Certified bond orders and charges of the undecapentaenyl anion in the Hubbard model

The neutral parent is C₁₁H₁₃, with the SMILES [CH2]C=CC=CC=CC=CC=C. Its 11 carbons, numbered in that order, have one π orbital each, and the 10 bonds are 1–2–…–11. The Hamiltonian is H = −t Σ hᵢⱼ + U Σ nᵢ↑nᵢ↓, where hᵢⱼ = Σσ (c†ᵢσ cⱼσ + h.c.) hops along a bond. Here t = 1 and U = 1, so energies are in units of t.

Consider the lowest state of this finite lattice model with 12 π electrons and total spin S = Sᶻ = 0, or the equal mixture if there are several. We bound its expectation values of 12 local operators X, such as h₁₂, n₅, n₂↑n₂↓ and S₁·S₂. A bond's order is ⟨hᵢⱼ⟩/2.

Bounds are rounded outwards (lower ones down, upper ones up). Ratios and percentages come from the printed numbers.

The Hückel levels are ±1.932, ±1.732, ±1.414, ±1, ±0.518 and 0, so 12 free electrons close a shell below a gap of 0.518. Atom by atom, the frontier orbitals are (0.41, 0, −0.41, 0, 0.41, 0, −0.41, 0, 0.41, 0, −0.41) at 0 and (0.39, −0.20, −0.29, 0.35, 0.11, −0.41, 0.11, 0.35, −0.29, −0.20, 0.39) at 0.518. A Lanczos vector of spin 0 over 213,444 determinants shows that the lowest singlet has ⟨H⟩ ≤ −10.1115, against −9.9055 for the best determinant found, a correlation energy of 0.2060. So that singlet's ⟨X⟩ lies between the least and greatest values over all moments that obey its ceiling on ⟨H⟩, make ⟨A†B⟩ a positive semidefinite matrix, and have ⟨A†Z⟩ = 0 for Z = Σnᵢ − 12 and the total Sᶻ and S⁺. They are also invariant under spin rotations and the symmetry (1↔11, 2↔10, 3↔9, 4↔8, 5↔7). A and B run over 1, cᵢσ, nᵢ, nᵢ↑nᵢ↓, cᵢ↑cᵢ↓ and the spins Sᵢ and the families below, together with adjoints, spin-rotated images and i ↔ j.

level | added | moments | ⟨H⟩ ≥ | room under the ceiling | room/correlation energy | seconds for all X
1 | nᵢ↓cᵢ↑ on the 11 atoms | 302 | −10.3075 | 0.1960 | 95% | 3.9
2 | Sᶻᵢcⱼ↑ + S⁻ᵢcⱼ↓ on the 10 bonds | 573 | −10.2074 | 0.0959 | 47% | 13
3 | Sᶻᵢcₖ↑ + S⁻ᵢcₖ↓ on the 9 pairs i, k two bonds apart; c†ⱼ↓cᵢ↑cᵢ↓ on the 10 bonds; c†ᵢσ cⱼσ′ and cᵢσ cⱼσ′ on the 10 bonds | 1744 | −10.1431 | 0.0316 | 15% | 150
4 | stationarity conditions, ⟨[H, A†B]⟩ = 0, true of any eigenstate, for A and B of the form cᵢ↑ or nᵢ↓cᵢ↑ | 1813 | −10.1418 | 0.0303 | 15% | 180

Each end of each interval on ⟨X⟩ has its own verified certificate.

X | free electrons | level 1 | level 2 | level 3 | level 4 | symmetry-averaged trial state
h₁₂ | 1.668 | [1.24, 1.85] | [1.36, 1.79] | [1.485, 1.729] | [1.559, 1.668] | 1.635
h₂₃ | 1.049 | [0.66, 1.42] | [0.78, 1.32] | [0.886, 1.198] | [0.987, 1.094] | 1.030
h₃₄ | 1.394 | [0.93, 1.63] | [1.09, 1.56] | [1.226, 1.488] | [1.301, 1.410] | 1.377
h₄₅ | 1.197 | [0.81, 1.52] | [0.94, 1.43] | [1.042, 1.319] | [1.133, 1.233] | 1.179
h₅₆ | 1.288 | [0.97, 1.40] | [1.08, 1.37] | [1.176, 1.333] | [1.223, 1.292] | 1.272
h₁₂ − h₂₃ | 0.619 | [−0.14, 1.16] | [0.07, 0.99] | [0.301, 0.833] | [0.468, 0.678] | 0.605
n₂ | 1.000 | [0.80, 1.29] | [0.87, 1.21] | [0.9369, 1.1256] | [1.0170, 1.0470] | 1.0279
n₅ | 1.167 | [0.85, 1.37] | [0.95, 1.31] | [1.038, 1.247] | [1.111, 1.173] | 1.150
n₂↑n₂↓ | 0.250 | [0.10, 0.39] | [0.137, 0.333] | [0.1724, 0.2856] | [0.2162, 0.2408] | 0.2267
n₅↑n₅↓ | 0.340 | [0.09, 0.45] | [0.16, 0.41] | [0.222, 0.361] | [0.261, 0.320] | 0.300
S₁·S₂ | −0.261 | [−0.58, 0.58] | [−0.43, −0.21] | [−0.378, −0.260] | [−0.339, −0.298] | −0.323
S₂·S₃ | −0.103 | [−0.55, 0.55] | [−0.26, −0.04] | [−0.184, −0.078] | [−0.157, −0.095] | −0.120

Level 2 proves that bond 1–2 has a higher order than 2–3. Level 3 proves that atom 5 has a negative π charge. Level 4 proves that the interaction lowers ⟨n₂↑n₂↓⟩, that the interaction lowers ⟨S₁·S₂⟩ and that atom 2 has a negative π charge. Subtracting level 4's intervals of h₁₂ and h₂₃ would give [0.465, 0.681], 1.03 times as wide as bounding the difference itself. Stationarity narrows the intervals by 42% for S₂·S₃ up to 84% for n₂.

A worse trial state raises the ceiling. At level 3 the interval for h₂₃ then grows like this:

ceiling raised by | room | interval | width/√room
0 | 0.0316 | [0.886, 1.198] | 1.8
0.03 | 0.0616 | [0.821, 1.255] | 1.7
0.09 | 0.1216 | [0.726, 1.334] | 1.7
0.5 | 0.5316 | [0.349, 1.602] | 1.7

From the first row to the third, the width goes as the room to the power 0.50, near the ½ expected if the least energy at fixed ⟨X⟩ is quadratic in ⟨X⟩.